Building Bazley's bound for ¹Ag, ³B₃u and ¹B₃u in He₄⁶⁺ (R × 2R rectangle, R = 1.25 bohr)

Two electrons move in the continuum around fixed nuclei: He(1), He(2), He(3) and He(4) go round a rectangle, whose side He(1)–He(2) is R and whose side He(2)–He(3) is 2R, where R = 1.25. In atomic units Ĥ = h₁ + h₂ + 1/r₁₂, with h = −∇²/2 − 2/r_He(1) − 2/r_He(2) − 2/r_He(3) − 2/r_He(4). Energies omit the nuclear repulsion, 2·4/1.25 + 2·4/2.5 + 2·4/2.795 ≈ 12.462. The point group is D2h, with He(1) at (−1.25, −0.63, 0), He(2) at (−1.25, 0.63, 0), He(3) at (1.25, 0.63, 0) and He(4) at (1.25, −0.63, 0). In each of the sectors ¹Ag (totally symmetric), ³B₃u (transforming like x) and ¹B₃u, the levels are E₀ ≤ E₁ ≤ …, with each multiplet counted once. Which configurations carry the lower bound on E₀?

Bounds are rounded outwards (lower ones down, upper ones up). Gaps and percentages come from the printed numbers.

The states of h below −1.82 are counted by the eigenvalues above 1 of its Birman–Schwinger kernel. Expanding that in 1540 Sturmians, with a bound on the rest, shows that eigenvalue number 21 is at most 0.948, so there are only 20: 5×ag + 4×b₃u + 3×b₂u + 2×b₁g + 3×b₁u + b₂g + b₃g + au. Gaussian orbitals |i⟩ approximate those, and b₂g + 2×ag + 2×b₃u + b₂u more, marked °, allow for correlation. Bounds on their residuals prove h ≥ Σ eᵢ|i⟩⟨i| − 1.82(1 − P), where P projects on all 26. These are the main ones used below, with their radius about the centre of charge and their e:

orbital | √⟨r²⟩ | e
1ag | 1.41 | −5.615
1b₃u | 1.49 | −5.448
1b₂u | 1.58 | −4.364
1b₁g | 1.63 | −4.195
2ag | 1.5 | −3.490
1b₁u | 1.7 | −3.294
3ag | 2.3 | −2.700
2b₃u | 2.5 | −2.584
3b₃u | 2.4 | −2.201
5ag | 2.9 | −1.994
6ag° | 2.4 | −1.506
5b₃u° | 2.5 | −1.384

Without repulsion a configuration has its bare energy, the sum of its e. A state with an electron outside P is only known to lie above −5.615 − 1.82 = −7.435, a ceiling on every bound from these orbitals. Bazley's projection restores part of the repulsion: by Cauchy–Schwarz, 1/r₁₂ is at least the operator that is (Q r₁₂ Q)⁻¹ on a set Q of configurations and 0 elsewhere, so that replacement lowers every level. A bound is set either by an eigenvalue of the matrix inside Q or by something left outside. Q starts from the lowest configuration. Each later step adds the lowest one outside if that holds the bound down, and otherwise the one that gains most at that step. The first few give a certificate: with their bare energies D on a diagonal and a rounded matrix M ≥ Q r₁₂ Q, completing squares in D + M⁻¹ − x leaves as many negative ones as there are eigenvalues below x. That is done with the exact M⁻¹ and shown rounded, without terms under 0.0005, and rounding M and x can leave it a little below the table's row for the same configurations. The conclusions use each table's last row, and not these short certificates.

¹Ag has 7·8/2 (ag⊗ag) + 6·7/2 (b₃u⊗b₃u) + 4·5/2 (b₂u⊗b₂u) + 2·3/2 (b₁g⊗b₁g) + 3·4/2 (b₁u⊗b₁u) + 2·3/2 (b₂g⊗b₂g) + 1·2/2 (b₃g⊗b₃g) + 1·2/2 (au⊗au) = 73 configurations. From above, 128 correlated Gaussians give −10.6873, which leaves 0.5427 to recover from bare (1ag)².

added to Q | its bare energy | bound set by | E₀ ≥ | recovered
(1ag)² | −5.615 − 5.615 = −11.230 | (1b₃u)² | −10.896 | 61.5%
(1b₃u)² | −5.448 − 5.448 = −10.896 | Q's matrix | −10.715 | 94.9%
1ag 2ag | −5.615 − 3.490 = −9.105 | Q's matrix | −10.708 | 96.2%
1ag 3ag | −5.615 − 2.700 = −8.315 | Q's matrix | −10.703 | 97.1%
(1b₂u)² | −4.364 − 4.364 = −8.728 | Q's matrix | −10.700 | 97.7%
1ag 6ag° | −5.615 − 1.506 = −7.121 | Q's matrix | −10.698 | 98.0%
(1b₁u)² | −3.294 − 3.294 = −6.588 | Q's matrix | −10.698 | 98.0%
all 73 |  | Q's matrix | −10.694 | 98.8%

For the first three, with x = −10.709:

rows of M | rows of M⁻¹, to four decimals | diagonal of D + M⁻¹ − x
1.800  −0.719  0.213 | 0.6562  0.2461  −0.0197 | 0.1352
−0.719  1.883  −0.422 | 0.2461  0.6525  0.1224 | 0.4655
0.213  −0.422  1.821 | −0.0197  0.1224  0.5798 | 2.1838

The quadratic form is about 2.184(v₃ − 0.009v₁ + 0.056v₂)² + 0.459(v₂ + 0.539v₁)² + 0.0017v₁². Outside Q nothing is below (1b₂u)² at −8.728, so E₀ ≥ −10.709, against the table's −10.708. Ignoring everything outside Q, (1ag)² alone, with its own ⟨r₁₂⟩, would give the false −11.230 + 1/1.800 ≈ −10.674. Using only M's diagonal would give −10.674, which is 0.0133 above the upper bound.

³B₃u has 7·6 (ag⊗b₃u) + 4·2 (b₂u⊗b₁g) + 3·2 (b₁u⊗b₂g) + 1·1 (b₃g⊗au) = 57 configurations. From above, 256 correlated Gaussians give −10.6509, which leaves 0.4121 to recover from bare 1ag 1b₃u.

added to Q | its bare energy | bound set by | E₀ ≥ | recovered
1ag 1b₃u | −5.615 − 5.448 = −11.063 | Q's matrix | −10.673 | 94.6%
1b₃u 2ag | −5.448 − 3.490 = −8.938 | Q's matrix | −10.662 | 97.3%
1ag 2b₃u | −5.615 − 2.584 = −8.199 | Q's matrix | −10.660 | 97.8%
1ag 5b₃u° | −5.615 − 1.384 = −6.999 | Q's matrix | −10.658 | 98.3%
1b₃u 3ag | −5.448 − 2.700 = −8.148 | Q's matrix | −10.657 | 98.5%
1b₂u 1b₁g | −4.364 − 4.195 = −8.559 | Q's matrix | −10.656 | 98.8%
1b₃u 5ag | −5.448 − 1.994 = −7.442 | Q's matrix | −10.656 | 98.8%
all 57 |  | Q's matrix | −10.654 | 99.2%

For the first three, with x = −10.662:

rows of M | rows of M⁻¹, to four decimals | diagonal of D + M⁻¹ − x
2.57  −0.43  0.28 | 0.4056  0.0781  −0.0317 | 0.0046
−0.43  2.08  −0.38 | 0.0781  0.5087  0.0647 | 2.2327
0.28  −0.38  2.65 | −0.0317  0.0647  0.3900 | 2.8530

The quadratic form is about 2.853(v₃ − 0.011v₁ + 0.023v₂)² + 2.231(v₂ + 0.035v₁)² + 0.0015v₁². Outside Q nothing is below 1b₂u 1b₁g at −8.559, so E₀ ≥ −10.662, against the table's −10.660.

¹B₃u has 7·6 (ag⊗b₃u) + 4·2 (b₂u⊗b₁g) + 3·2 (b₁u⊗b₂g) + 1·1 (b₃g⊗au) = 57 configurations. From above, 128 correlated Gaussians give −9.9959, which leaves 1.0671 to recover from bare 1ag 1b₃u.

added to Q | its bare energy | bound set by | E₀ ≥ | recovered
1ag 1b₃u | −5.615 − 5.448 = −11.063 | Q's matrix | −10.175 | 83.2%
1b₂u 1b₁g | −4.364 − 4.195 = −8.559 | Q's matrix | −10.142 | 86.3%
1b₃u 2ag | −5.448 − 3.490 = −8.938 | Q's matrix | −10.133 | 87.2%
1b₃u 3ag | −5.448 − 2.700 = −8.148 | Q's matrix | −10.126 | 87.8%
1ag 2b₃u | −5.615 − 2.584 = −8.199 | Q's matrix | −10.118 | 88.6%
1b₃u 6ag° | −5.448 − 1.506 = −6.954 | Q's matrix | −10.112 | 89.1%
1ag 3b₃u | −5.615 − 2.201 = −7.816 | Q's matrix | −10.108 | 89.5%
all 57 |  | Q's matrix | −10.075 | 92.6%

For the first three, with x = −10.135:

rows of M | rows of M⁻¹, to four decimals | diagonal of D + M⁻¹ − x
1.126  −0.282  −0.166 | 0.9492  0.1915  0.0889 | 0.0212
−0.282  1.403  −0.011 | 0.1915  0.7514  0.0223 | 2.3274
−0.166  −0.011  1.797 | 0.0889  0.0223  0.5648 | 1.7618

The quadratic form is about 2.327(v₂ + 0.082v₁ + 0.010v₃)² + 1.762(v₃ + 0.049v₁)² + 0.0011v₁². Outside Q nothing is below 1ag 2b₃u at −8.199, so E₀ ≥ −10.135, against the table's −10.133.

Taking out of the full Q every configuration with an orbital of one symmetry lowers the bounds by:

orbitals | ¹Ag | ³B₃u | ¹B₃u
ag | 0.536 (to bare (1ag)²) | 0.409 (to bare 1ag 1b₃u) | 0.988 (to bare 1ag 1b₃u)
b₃u | 0.202 (to bare (1b₃u)²) | 0.409 (to bare 1ag 1b₃u) | 0.988 (to bare 1ag 1b₃u)
b₂u | 0.003 | 0.001 | 0.037
b₁g | under 0.001 | 0.001 | 0.037
b₁u | under 0.001 | under 0.001 | 0.007
b₂g | under 0.001 | under 0.001 | 0.007
b₃g | under 0.001 | under 0.001 | under 0.001
au | under 0.001 | under 0.001 | under 0.001

The full bounds took 40 s. In the vector that attains each (uncertified), the slack comes from the projected repulsion and from replacing h by e. Those two parts reach from the unrounded bound up to that vector's own true energy, and so need not add up to the gap to the Gaussians' upper bound. That gap is also given relative to the ionization energy (the ion's ground energy, from a separate trial function, less this level's upper bound: −5.615 + 10.687 = 5.072 for ¹Ag, −5.615 + 10.650 = 5.035 for ³B₃u, −5.615 + 9.995 = 4.380 for ¹B₃u).

sector | leading weights | true − projected repulsion | ⟨h₁ + h₂⟩ − bare | gap
¹Ag | (1ag)² 0.739, (1b₃u)² 0.258, 1ag 2ag 0.0013 | 0.4512 − 0.4449 = 0.0063 | 0.0008 | 0.0067 (0.13%)
³B₃u | 1ag 1b₃u 0.998, 1b₃u 2ag 0.0014, 1ag 2b₃u 0.00018 | 0.4071 − 0.4054 = 0.0017 | 0.0007 | 0.0031 (0.062%)
¹B₃u | 1ag 1b₃u 0.984, 1b₂u 1b₁g 0.0080, 1b₃u 2ag 0.0027 | 1.0476 − 0.9464 = 0.1012 | 0.0010 | 0.0791 (1.8%)